The mixture A₅B₂ in a three-dimensional trap, with Gaussian forces

Five bosons A of mass 6 and two bosons B of mass 1 move in ℝ³, each with p²/2m + ½mx² (ħ = ω = 1). A pair at distance r has V = −0.5 exp(−r²) for AA, V = exp(−r²) for AB and V = 0.5 exp(−r²) for BB. E is the ground-state energy.

Bounds, including those on the pairs' levels, are rounded outwards (lower ones down, upper ones up). The gap and percentages come from the printed numbers.

The total mass is 30 + 2 = 32. Post's identity makes H − 3/2 a sum of pair terms ½wp² + ½kr² + V, with k = mm′/32 and w = (m + m′)²/(32mm′). Bazley's projection certifies their levels.
pair | number | k | w | √(wk) | first order | level ≥
AA | 10 | 9/8 | 1/8 | 0.3750 | 0.5625 − 0.3248 | 0.2253
AB | 10 | 3/16 | 49/192 | 0.21875 | 0.3281 + 0.3136 | 0.5392
BB | 1 | 1/32 | 1/8 | 0.06250 | 0.0938 + 0.0962 | 0.1452
So E ≥ 1.5 + 10 × 0.2253 + 10 × 0.5392 + 0.1452 = 9.2902.

The internal kinetic energy of A₅ and B₂ can be reshared, since any normalized mix of pᵢ − P/N, pⱼ − P′/N′ and two species' relative momentum is conjugate to r, with P and P′ their total momenta. A share s from N bosons of total mass M gives like pairs w = 4s/M, and n unlike pairs √w = Σ√(s(N − 1)²/Mn) + √((M + M′)²/32MM′n). A gives 0.979 (was 15/16) to AA and 0.021 (was 1/16) to AB; B gives 0.921 (was 15/16) to AB and 0.079 (was 1/16) to BB (0.36 s to optimize).
pair | w, rounded down | √(wk) | first order | level ≥
AA | 0.979 × 2/15 ≥ 0.13053 | 0.3832 | 0.5748 − 0.3221 | 0.2403
AB | [√(0.021 × 4/75) + √(0.921 × 1/20) + √(4/75)]² ≥ 0.22944 | 0.2074 | 0.3111 + 0.3272 | 0.5274
BB | 0.079 × 2 ≥ 0.15800 | 0.07027 | 0.1054 + 0.0854 | 0.1542
Now E ≥ 1.5 + 10 × 0.2403 + 10 × 0.5274 + 0.1542 = 9.3312.

From above take exp(−½Σar²), with a = 1.38 for AA, 0.104 for AB and 0.0172 for BB. A pair has ⟨r²⟩ = (3/2)R and ⟨exp(−r²)⟩ = (1 + R)^(−3/2), where R is its resistance in a network of conductances a. Modes within A have stiffness 5 × 1.38 + 2 × 0.104 = 7.108 and within B have stiffness 5 × 0.104 + 2 × 0.0172 = 0.5544. Energies are rounded up.
pair | R | (3/4)a(1/m + 1/m′) | (3/4)kR | ⟨V⟩ | all such pairs
AA | 2/7.108 ≈ 0.2814 | 0.3450 | 0.2375 | −0.3447 | 2.3780
AB | (4/5)/7.108 + (1/2)/0.5544 + 1/1.040 ≈ 1.976 | 0.0910 | 0.2779 | 0.1948 | 5.6370
BB | 2/0.5544 ≈ 3.608 | 0.0258 | 0.0846 | 0.0506 | 0.1610
With the centre of mass, E ≤ 9.6760.

So 9.3312 ≤ E ≤ 9.6760. The gap 0.3448 is 6.3% of the trial state's Σ|⟨V⟩| = 5.45, and resharing closed 11% of Post's. Gaussians of the unrounded widths overshoot the reshared levels by totals of 0.0043 for AA, 0.3239 for AB and 0.0138 for BB, leaving 0.0028 for the trial state's extra kinetic energy and rounding. Attraction wins, as E is below the free 10.5.

Changing only AB gives:
V for AB | A's share to AB | Post | reshared | upper
−exp(−r²) | 0.154 | 2.910 | 3.043 | 3.227
0.5 exp(−r²) | 0.024 | 8.462 | 8.494 | 8.599
2 exp(−r²) | 0.024 | 10.242 | 10.276 | 11.336